How much do the electrons of the actinium atom repel?

The actinium atom has 89 electrons and a fixed nucleus, with H = Σᵢ(−½∇ᵢ² − 89/rᵢ) + W (continuum, nonrelativistic, atomic units), where W sums 1/rᵢⱼ over 3916 pairs. Bound ⟨W⟩ and ⟨Σ1/rᵢ⟩ in an exact ground state, of energy E.

Bounds are rounded outwards (lower ones down, upper ones up). The gap and percentages come from the printed numbers.

The Hartree–Fock determinant [Rn] 6d² 7s ⁴F gives E ≤ −23722. So for any number t, a lower bound L on H + tW gives, in the ground state, t⟨W⟩ ≥ L − E ≥ L + 23722. Smearing the 89 electrons to Gaussians of width s lowers their repulsion, and their difference from a screening charge (charges q shaped like exp(−r²/a²)) has a positive Coulomb energy. Dropping that square gives Onsager's inequality W ≥ Σᵢu(rᵢ) − D, with u(r) = maxₛ[Σq erf(r/√(a² + s²))/r − 1/(√(2π)s)] and D = ΣΣqq′/√(π(a² + a′²)). That leaves independent electrons, whose lowest levels we add up. At t = 0, (q, a) = (4.1, 0.025), (15.9, 0.093), (38.7, 0.29), (28.4, 1) gives D ≤ 9223.41 (the unrounded sum of self-energies near 268, 1084, 2060, 322 and cross terms near 764, 615, 131, 2280, 507, 1191). At a few radii, with one term for each Gaussian and the smeared electron's self-energy last, adding the terms as rounded:

r | best s | u(r) | screened charge 89 − ru
0.01 | 0.012 | 160 + 191 + 150 + 32 − 33 = 500 | 84.0
0.03 | 0.017 | 115 + 184 + 150 + 32 − 23 = 458 | 75.3
0.1 | 0.036 | 40.9 + 134.2 + 143.8 + 31.9 − 11.1 = 339.7 | 55.0
0.3 | 0.085 | 13.7 + 53.0 + 108.3 + 31.0 − 4.7 = 201.3 | 28.6
1 | 0.31 | 4.10 + 15.90 + 38.67 + 23.38 − 1.29 = 80.76 | 8.2
3 | 1.2 | 1.37 + 5.30 + 12.89 + 9.40 − 0.33 = 28.63 | 3.1
10 | 4.2 | 0.410 + 1.589 + 3.867 + 2.837 − 0.095 = 8.608 | 2.9

Lower bounds on the filled levels of −½∇² − 89/r + u are 1s² −3475.57, 2s² −603.26, 2p⁶ −584.72, 3s² −151.58, 3p⁶ −142.15, 3d¹⁰ −124.17, 4s² −38.04, 4p⁶ −33.67, 4d¹⁰ −25.42, 4f¹⁴ −13.97, 5s² −8.49, 5p⁶ −6.78, 5d¹⁰ −3.79, 6s² −1.47, 6p⁶ −1.06, 6d³ −0.54, so E ≥ −14898.10 − 9223.41 ≥ −24122. That gap, 400 or 1.7% of the upper bound's size, gets divided by t, so t can't be small, while a large t distorts the atom.

The ground state's kinetic energy is |E| (virial theorem), so rescaling it gives the sharper 2|E| − t⟨W⟩ ≤ 2√(|E||L|). As |E| − √(|E||L|) grows with |E| here, 23722 may stand for |E|. The table shows both versions.

t | L | ⟨W⟩, plain | ⟨W⟩, rescaled
−1 | −36279 | ≤ 12557 | ≤ 11229
−0.7 | −31989 | ≤ 11810 | ≤ 10929
−0.5 | −29421 | ≤ 11398 | ≤ 10786
−0.3 | −27096 | ≤ 11247 | ≤ 10873
−0.2 | −26031 | ≤ 11545 | ≤ 11277
−0.15 | −25523 | ≤ 12007 | ≤ 11788
−0.07 | −24751 | ≤ 14700 | ≤ 14544
0.07 | −23537 | ≥ 2642 | ≥ 2648
0.15 | −22918 | ≥ 5360 | ≥ 5406
0.2 | −22560 | ≥ 5810 | ≥ 5882
0.3 | −21905 | ≥ 6056 | ≥ 6177
0.5 | −20795 | ≥ 5854 | ≥ 6046
0.7 | −19912 | ≥ 5442 | ≥ 5680

At t = −0.5, with u and D multiplied by 0.5, (q, a) = (2.7, 0.02), (10.1, 0.063), (31, 0.17), (45, 0.42) gives 0.5D ≤ 6471.85 (the unrounded sum of self-energies near 72.7, 323, 1128, 962 and cross terms near 233, 276, 163, 974, 604, 1737) and, per electron, the lower bounds 1s² −3672.92, 2s² −756.73, 2p⁶ −746.20, 3s² −263.23, 3p⁶ −257.30, 3d¹⁰ −245.99, 4s² −117.73, 4p⁶ −114.45, 4d¹⁰ −108.20, 4f¹⁴ −99.41, 5s² −63.91, 5p⁶ −62.14, 5d¹⁰ −58.81, 5f¹¹ −54.27, so H + tW ≥ −22948.29 − 6471.85 ≥ −29421. Hence ⟨W⟩ ≤ 2(23722 − √(23722 × 29421))/(−0.5) ≤ 10786.

At t = 0.3, with u and D multiplied by 1.3, (q, a) = (4.3, 0.026), (16, 0.098), (31.8, 0.32), (17.4, 0.97) gives 1.3D ≤ 8701.29 (the unrounded sum of self-energies near 369, 1355, 1639, 162 and cross terms near 995, 625, 113, 2230, 419, 795) and, per electron, the lower bounds 1s² −3401.37, 2s² −553.47, 2p⁶ −530.62, 3s² −123.35, 3p⁶ −112.53, 3d¹⁰ −91.91, 4s² −22.92, 4p⁶ −18.46, 4d¹⁰ −10.31, 5s² −1.94, 5p⁶ −0.75, 35 at the edge of the continuum −0.01, so H + tW ≥ −13202.81 − 8701.29 ≥ −21905. Hence ⟨W⟩ ≥ 2(23722 − √(23722 × 21905))/0.3 ≥ 6177.

So 6177 ≤ ⟨W⟩ ≤ 10786, around the determinant's 8858. The width is 52% of that value and 12 times the energy gap, and rescaling removed 11% of the plain interval. The virial theorem also gives 89⟨Σ1/rᵢ⟩ = ⟨W⟩ + 2|E|, so ⟨Σ1/rᵢ⟩ is between (6177 + 47444)/89 ≥ 602 and (10786 + 48244)/89 ≤ 664. The determinant has 2 × 88.4 + 2 × 21.0 + 6 × 21.0 + 2 × 8.2 + 6 × 8.2 + 10 × 8.1 + 2 × 3.7 + 6 × 3.6 + 10 × 3.5 + 14 × 3.2 + 2 × 1.7 + 6 × 1.6 + 10 × 1.4 + 2 × 0.7 + 6 × 0.6 + 2 × 0.4 + 1 × 0.2 ≈ 633, subshell by subshell. The ratio of repulsion to nuclear attraction, ⟨W⟩/(⟨W⟩ + 2|E|), lies between 0.113 and 0.186, where Thomas–Fermi theory has 1/7.